Ground-state bootstrap of three planar rotors with ferromagnetic coupling

The angles φⱼ have period 2π, and nⱼ = −i ∂/∂φⱼ has no cut-off. H = n₁² + n₂² + n₃² + V, with
  V = −4 cos 2φ₁ − 2 cos(φ₁ − φ₃) − 2 cos(φ₁ − φ₂) − 4 cos 2φ₂ − 4 cos 2φ₃.
Bound the ground energy E₀ on both sides.

Bounds are rounded outwards (lower ones down, upper ones up). Gaps and growth factors come from the printed numbers.

The ground state is invariant under (φ₁, φ₂, φ₃) → (−φ₁, −φ₂, −φ₃), (φ₁, φ₂, φ₃) → (φ₁ + π, φ₂ + π, φ₃ + π) and (φ₂, φ₃) → (φ₃, φ₂). For an angle θ, write i[H, θ] = 2κm with [θ, m] = i, and V′ = i[m, V]. The stationarity of m sin tθ is the recursion 2κt⟨m cos tθ m⟩ = ⟨V′ sin tθ⟩ − ½κt³⟨cos tθ⟩. For instance, at t = 1:
  θ = 2φ₁: κ = 4, m = 0.5n₁, V′ = 4 sin 2φ₁ + sin(φ₁ − φ₃) + sin(φ₁ − φ₂)
    ⟨m cos θ m⟩ = (4 − 4⟨cos 2φ₁⟩ + ⟨cos(φ₁ + φ₂)⟩ + ⟨cos(φ₁ + φ₃)⟩ − 4⟨cos 4φ₁⟩ − ⟨cos(3φ₁ − φ₃)⟩ − ⟨cos(3φ₁ − φ₂)⟩)/16
  θ = φ₁ − φ₃: κ = 2, m = 0.5n₁ − 0.5n₃, V′ = 4 sin 2φ₁ + 2 sin(φ₁ − φ₃) + sin(φ₁ − φ₂) − 4 sin 2φ₃
    ⟨m cos θ m⟩ = 0.25 + ⟨cos(φ₁ + φ₃)⟩ − 0.25⟨cos(φ₁ − φ₃)⟩ + 0.125⟨cos(φ₂ − φ₃)⟩ − 0.5⟨cos(3φ₁ − φ₃)⟩ − 0.25⟨cos(2φ₁ − 2φ₃)⟩ − 0.125⟨cos(2φ₁ − φ₂ − φ₃)⟩ − 0.5⟨cos(φ₁ − 3φ₃)⟩
  θ = 2φ₂: κ = 4, m = 0.5n₂, V′ = −sin(φ₁ − φ₂) + 4 sin 2φ₂
    ⟨m cos θ m⟩ = (4 + ⟨cos(φ₁ + φ₂)⟩ − 4⟨cos 2φ₂⟩ − ⟨cos(φ₁ − 3φ₂)⟩ − 4⟨cos 4φ₂⟩)/16

For a real periodic F, H is the local energy ε = (H exp F)/exp F plus a positive form in the operators ∂ⱼ − ∂ⱼF. Take
  F = 0.6 cos 2φ₁ + 0.2 cos(φ₁ − φ₃) + 0.2 cos(φ₁ − φ₂) + 0.6 cos 2φ₂ + 0.6 cos 2φ₃
  ∂₁F = −1.2 sin 2φ₁ − 0.2 sin(φ₁ − φ₃) − 0.2 sin(φ₁ − φ₂)
  ∂₂F = 0.2 sin(φ₁ − φ₂) − 1.2 sin 2φ₂
  ∂₃F = 0.2 sin(φ₁ − φ₃) − 1.2 sin 2φ₃
  ε = −2.24 − 1.6 cos 2φ₁ − 0.48 cos(φ₁ + φ₂) − 0.48 cos(φ₁ + φ₃) − 1.6 cos(φ₁ − φ₃) − 1.6 cos(φ₁ − φ₂) − 1.6 cos 2φ₂ − 0.04 cos(φ₂ − φ₃) − 1.6 cos 2φ₃ + 0.72 cos 4φ₁ + 0.24 cos(3φ₁ − φ₃) + 0.24 cos(3φ₁ − φ₂) + 0.04 cos(2φ₁ − 2φ₃) + 0.04 cos(2φ₁ − φ₂ − φ₃) + 0.04 cos(2φ₁ − 2φ₂) + 0.24 cos(φ₁ − 3φ₃) + 0.24 cos(φ₁ − 3φ₂) + 0.72 cos 4φ₂ + 0.72 cos 4φ₃
A sum of squares proves ε ≥ −9, so E₀ ≥ −9.

At level L, an operator O combines products of up to L of V's exponentials, and of up to L − 1 with one nⱼ. Every state has ⟨O†O⟩ ≥ 0, and the ground state is stationary and has ⟨O†[H, O]⟩ ≥ 0 too. The least and greatest ⟨H⟩ that they allow bound E₀, by exactly checked semidefinite duals. The gap is from the lower bound to the best trial energy, relative to the energy gained from V, −E₀ ≈ 7.62.

L | operators | lower, from ⟨O†O⟩ alone | lower | upper | gap | seconds
1 | 14 | −8.35 | −8.23 | none | 0.080 | 0.2
2 | 86 | −7.642 | −7.6309 | −0.71 | 0.0012 | 5

Trial states give E₀ ≤ −7.600 (a product state) and E₀ ≤ −7.6214 (all |nⱼ| ≤ 9). With constraints left out at level 2:

restriction | lower | distance from the best trial energy grows by
no exponential multiplies an nⱼ | −7.714 | ×9.7
only multiples of one term's angle | −7.662 | ×4.3
no new operator uses 2φ₁ | −7.643 | ×2.3
no new operator uses φ₁ − φ₃ or φ₁ − φ₂ | −7.692 | ×7.4
no new operator uses 2φ₂ or 2φ₃ | −7.692 | ×7.4

The constraints bound other means too. The last two columns are uncertified.

mean of | certified at level 2, with ⟨H⟩ ≤ the trial energy | an optimum of ⟨O†O⟩ ≥ 0 at level 1 | product state
cos(φ₁ − φ₂) | [0.8218, 0.8308] | 0.83 | 0.82
cos 2φ₁ | [0.6806, 0.6865] | 0.67 | 0.69
cos 2φ₂ | [0.6619, 0.6679] | 0.68 | 0.67
n₁² | [1.299, 1.331] | 1.13 | 1.32
n₁n₂ | [−0.087, −0.074] | −0.075 | 0 within 10⁻⁴
n₃² | [1.199, 1.231] | 0.99 | 1.22

Second-order perturbation theory gives −8.000, which is provably too low. The harmonic approximation min V + ½Σω, with min V ≈ −16 and ω ≈ 5.66, 6, 6.63, gives −6.855, which is provably too high.